An off-centre donor in a flat parabolic wire

The confinement has ω_x = 0.25. In effective atomic units and without spin, H = ½p² + 0.03125(x − 1)² − 1/r. Enclose E, the lowest level with even parity under y → −y, in the 2D continuum.

Bounds, including intermediate ones, are rounded outwards (lower ones down, upper ones up), and each ε up to which W ≥ 0 is proved is rounded down. Gaps and percentages come from the printed numbers.

Expanded, H = H₀ − 1/r with H₀ = ½p² + 0.03125x² − 0.0625x + 0.03125. Its normal modes have Ω = 0.25 along x, and motion along y is free. So its spectrum in the sector starts at E₀ = 0.125.

Dropping the harmonic terms leaves the Coulomb level n = 1/2, so E ≥ −2. Giving 0.4995p² to the attraction puts its level n = 1/2 at −2/0.999. Then H₀ − 0.4995p² starts at 0.125·√0.001 ≥ 0.003. Together, E ≥ −2.000. From above, the trial function e^(−λr) with n, abs(m) = 1/2, 0 has ⟨H⟩ = 0.5λ² − 2λ + 0.03125 + (3/128)/λ², and λ = 2 gives E ≤ −1.962.

To prove E ≥ ε, show that H − ε has no negative eigenvalue. For a share t of the kinetic energy, write H − ε = [t(p² + λ²)/2 − 1/r] + W. The bracket is diagonal in the Sturmians, which are Coulomb functions with the common exponent λ and ⟨1/r⟩ = 1. Its entries are tλn − 1, with n = radial nodes + |m| + ½, so only the first few are negative. If W ≥ 0, then W ≥ WP(PWP)⁻¹PW for any projector P (Aronszajn), and with P on a few Sturmians that leaves a finite matrix. For one function φ, with w = ⟨s, Wφ⟩ on each Sturmian s, the determinant changes sign, so that one negative eigenvalue is lifted, if ⟨φ, Wφ⟩ + Σw²/(tλn − 1) < 0. Sturmians left out of a table have w = 0.

Take t = 0.988, λ = 2 and ε = −1.964. Then H₀ − 0.494p² starts at 0.125·√0.012 ≥ 0.013693. That is at least ε + tλ²/2 = 0.012, so W ≥ 0. For the single Sturmian φ with n, abs(m) = 1/2, 0,
  Wφ = [0.012/r − 0.00475 + 0.03125x² − 0.0625x]φ.
The table has each operator's element between s and φ at λ = 1. By scaling, w is their sum with the weights −0.00475/2 = −0.002375, 0.03125/2³ ≈ 0.0039063 and −0.0625/2² = −0.015625, plus 0.012 for s = φ.
s (n, abs(m)) | overlap | x² | x | w | tλn − 1 | w²/(tλn − 1)
1/2, 0 | 1/2 | 3/8 | 0 | 0.01228 | −0.012 | −0.01257
3/2, 0 | −1/2 | −9/8 | 0 | −0.003207 | 1.964 | 5.2e-6
3/2, 1 | 0 | 0 | 3/4 | −0.01172 | 1.964 | 7.0e-5
5/2, 0 | 0 | 9/8 | 0 | 0.004395 | 3.94 | 4.9e-6
5/2, 1 | 0 | 0 | −√3/4 | 0.006766 | 3.94 | 1.2e-5
5/2, 2 | 0 | 5√3/8 | 0 | 0.004229 | 3.94 | 4.5e-6
7/2, 0 | 0 | −3/8 | 0 | −0.001465 | 5.916 | 3.6e-7
7/2, 2 | 0 | −√15/8 | 0 | −0.001891 | 5.916 | 6.0e-7
The last column and ⟨φ, Wφ⟩ = 0.01228 add up to −1.9e-4 < 0. That lifts the bracket's only negative entry, so E ≥ −1.964.

Now P takes all Sturmians with n ≤ N. The upper bound is Rayleigh–Ritz's in the same shells, with its own λ, and both are checked in interval arithmetic.
N | functions | λ | t | lower | upper | gap/binding | seconds, given λ
1/2 | 1 | 2 | 0.988 | −1.963275 | −1.96289 | 1.8e-4 | 0.04
3/2 | 3 | 1.9 | 0.99997 | −1.9632569 | −1.963206 | 2.4e-5 | 0.03
5/2 | 6 | 2 | 0.988 | −1.96325287 | −1.9632505 | 1.1e-6 | 0.04
9/2 | 15 | 2 | 0.98 | −1.9632528096 | −1.9632528080 | 7.7e-10 | 0.03
The binding energy obeys 2.0882528080 ≤ E₀ − E ≤ 2.0882528096, and relative gaps use its lower end. The earlier lower bounds fall short of the best upper one by 1.8% (free atom), 1.8% (shared kinetic energy) and 0.036% (one-function projection). For a host like GaN (mass 0.22, permittivity 9.5) the energy unit is 66.3 meV, so this level lies about 138 meV below E₀.

Perturbation theory from −2 adds 19/512 at first order, and −3.791e-5 (|m| = 0), −3.204e-4 (|m| = 1) and −2.027e-5 (|m| = 2) at second order. Its total, −1.9632692, is below the best lower bound by 0.00078% of the binding energy.

At N = 3/2 and λ = 1.9, a small t leaves more Sturmians with tλn < 1, and a large t makes W ≥ 0 fail sooner:
t | 1/(tλ) | W ≥ 0 is proved up to ε = | lower
0.1 | 5.26 | −0.062 | none found
0.2 | 2.63 | −0.250 | none found
0.5 | 1.05 | −0.815 | −1.963347
0.99997 | 0.526 | −1.805 | −1.9632569
0.99998 | 0.526 | −1.805 | −1.9632569

The best Ritz function's moments (uncertified), with the first trial's in brackets, are ⟨1/r⟩ ≈ 4.01 (4.00), ⟨x²⟩ ≈ 0.184 (0.188), ⟨y²⟩ ≈ 0.187 (0.188) and ⟨x⟩ ≈ 0.00981 (0). The weights of abs(m) = 0 and 1 are 0.99986 and 1.4e-4.

Other levels, bounded the same way:
sector | level | lower | upper | level − E ≥ | ≤
odd in y | 1 | −0.1508 | −0.1507 | 1.8124 | 1.8126

Varying a factor on the confining frequencies:
factor | E₀ | binding at least | at most
0.3 | 0.0375 | 2.0341 | 2.0342
0.7 | 0.0875 | 2.0694 | 2.0695
1 | 0.125 | 2.0882 | 2.0883
1.4 | 0.175 | 2.1035 | 2.1037